Ground-state bootstrap of two coupled Kerr oscillators and one linear mode

Bosonic modes a, b and c have, with no cut-off on the number of quanta,
  H = a†²a² + a†a + b†²b² + b†b + 4c†c − 0.5(a†b† + ab) − 0.5(a†c† + ac).
Bound its lowest eigenvalue E₀ on both sides.

Bounds, including derived ones, are rounded outwards (lower ones down, upper ones up). Widths and growth factors come from the printed numbers, and keep two significant digits.

H conserves a†a − b†b − c†c. Means are taken in a ground state, averaged over all phase rotations that fix H and complex conjugation, so they are real. The equations of motion are
  [a, H] = 2a†a² + a − 0.5b† − 0.5c†
  [b, H] = 2b†b² − 0.5a† + b
  [c, H] = −0.5a† + 4c
Stationarity, ⟨[O, H]⟩ = 0, gives
  O = ab: 2⟨a†a²b⟩ + 2⟨b†ab²⟩ − 0.5⟨a†a⟩ + 2⟨ab⟩ − 0.5⟨b†b⟩ − 0.5⟨c†b⟩ − 0.5 = 0
  O = ac: 2⟨a†a²c⟩ − 0.5⟨a†a⟩ + 5⟨ac⟩ − 0.5⟨c†b⟩ − 0.5⟨c†c⟩ − 0.5 = 0
No operator lowers the ground energy, so ⟨O†[H, O]⟩ ≥ 0:
  O = a: −2⟨a†²a²⟩ − ⟨a†a⟩ + 0.5⟨ab⟩ + 0.5⟨ac⟩ ≥ 0
  O = a†: 2⟨a†²a²⟩ + 5⟨a†a⟩ − 0.5⟨ab⟩ − 0.5⟨ac⟩ + 1 ≥ 0
  O = b: −2⟨b†²b²⟩ + 0.5⟨ab⟩ − ⟨b†b⟩ ≥ 0
  O = b†: 2⟨b†²b²⟩ − 0.5⟨ab⟩ + 5⟨b†b⟩ + 1 ≥ 0
  O = a†a: 0.5⟨ab⟩ + 0.5⟨ac⟩ ≥ 0
  O = a†b: 2⟨a†²b†a²b⟩ − 2⟨a†b†²ab²⟩ + 0.5⟨a†a²b⟩ + 4⟨a†b†ab⟩ − 0.5⟨b†ab²⟩ − 0.5⟨b†abc⟩ − 2⟨b†²b²⟩ + ⟨ab⟩ ≥ 0

For a short certificate, H equals −0.19 + 0.736(a†²)(a²) + Σ v†Gv, where the positive pivots of G's Gaussian elimination show that it is a sum of squares:
  v = (ab, b†b, a†a, a†b†, 1), G = [0.989, 0.115, −0.0549, 0, −0.277; 0.115, 1, −0.50155, −0.115, −0.03635; −0.0549, −0.50155, 0.264, 0.0549, 0.0171; 0, −0.115, 0.0549, 0.0141, 0.00068; −0.277, −0.03635, 0.0171, 0.00068, 0.07955], pivots ≈ 0.99, 0.99, 0.012, 5.8×10⁻⁵, 0.0017
    v†Gv = 0.264a†²a² + b†²b² + 0.3123a†a − 0.33642(a†b† + ab) + 0.9414b†b + 0.09365
  v = (c, b, a†), G = [3.99225, −0.0176, −0.4303; −0.0176, 0.0177, −0.00258; −0.4303, −0.00258, 0.0477], pivots ≈ 4.0, 0.018, 1.8×10⁻⁴
    v†Gv = 0.0477a†a − 0.00258(a†b† + ab) − 0.4303(a†c† + ac) + 0.0177b†b − 0.0176(b†c + c†b) + 3.99225c†c + 0.0477
  v = (c†, a, b†), G = [0.00775, −0.0697, 0.0176; −0.0697, 0.64, −0.161; 0.0176, −0.161, 0.0409], pivots ≈ 0.0078, 0.013, 3.7×10⁻⁴
    v†Gv = 0.64a†a − 0.161(a†b† + ab) − 0.0697(a†c† + ac) + 0.0409b†b + 0.0176(b†c + c†b) + 0.00775c†c + 0.04865
So E₀ ≥ −0.19.

By themselves, squares O†O with O above weight 2 add nothing, since their leading terms can't cancel. They count in the rows that impose both ⟨O†O⟩ ≥ 0 and ⟨O†[H, O]⟩ ≥ 0. The weights are 1 for a and b and 2 for c. The table has the least and greatest ⟨H⟩ that the constraints allow, for all O up to a weight, from exactly checked semidefinite duals. The width between them is relative to 0.178, the best upper bound's gain over the best coherent state, whose energy is about 0.

constraints | free moments | lower | upper | width | seconds
squares only | 12 | −0.1856 | none | — | 0.05
both, weight 2 | 18 | −0.1856 | −0.130 | 0.31 | 0.1
both, weight 3 | 45 | −0.1777348 | −0.17761 | 7.0×10⁻⁴ | 0.4
both, weight 4 | 88 | −0.177732180 | −0.177732137 | 2.4×10⁻⁷ | 2

A trial state with 18 oscillator states a mode gives E₀ ≤ −0.177732179. With constraints left out at weight 3, each bound's distance from the opposite end of the best interval, [−0.177732180, −0.177732179], grows by the factor in brackets:

restriction | lower | upper
O above weight 2 only annihilates | −0.1856 (×3000) | −0.133 (×370)
O above weight 2 has at most one creation operator | −0.17785 (×45) | −0.159 (×150)
no O above weight 2 mixes modes | −0.17861 (×330) | −0.152 (×210)
⟨O†[H, O]⟩ ≥ 0 only to weight 2, stationarity kept | −0.17793 (×75) | −0.154 (×190)
⟨O†O⟩ only to weight 2 | −0.1817 (×1500) | −0.1758 (×16)

With ⟨H⟩ at most the trial state's energy, the constraints bound other means, beside uncertified values.

mean of | certified at weight 3 | an optimum with squares only
a†a | [0.07288, 0.07292] | 0.080
b†b | [0.06230, 0.06233] | 0.068
c†c | [0.01057, 0.01059] | 0.013
a†²a² | [0.003638, 0.003656] | 0.0013
a†b† + ab | [0.50929, 0.50934] | 0.54
a†b†ab | [0.06503, 0.06505] | 0.073

The vacuum gives E₀ ≤ 0. On the Fock states |0, 0, 0⟩, |1, 0, 1⟩, |1, 1, 0⟩, |2, 1, 1⟩, |2, 2, 0⟩,
  H = [0, −0.5, −0.5, 0, 0; −0.5, 5, 0, −0.5√2, 0; −0.5, 0, 2, −0.5√2, −1; 0, −0.5√2, −0.5√2, 9, 0; 0, 0, −1, 0, 8],
and the vector (1, 0.1, 0.25, 0.03, 0.03) gives E₀ ≤ −0.1764. The ratio ⟨a†²a²⟩/⟨a†a⟩² is in [0.6841, 0.6884], so the number distribution is narrower than Poisson's. The covariance of a†a and b†b is positive, in [0.06048, 0.06051].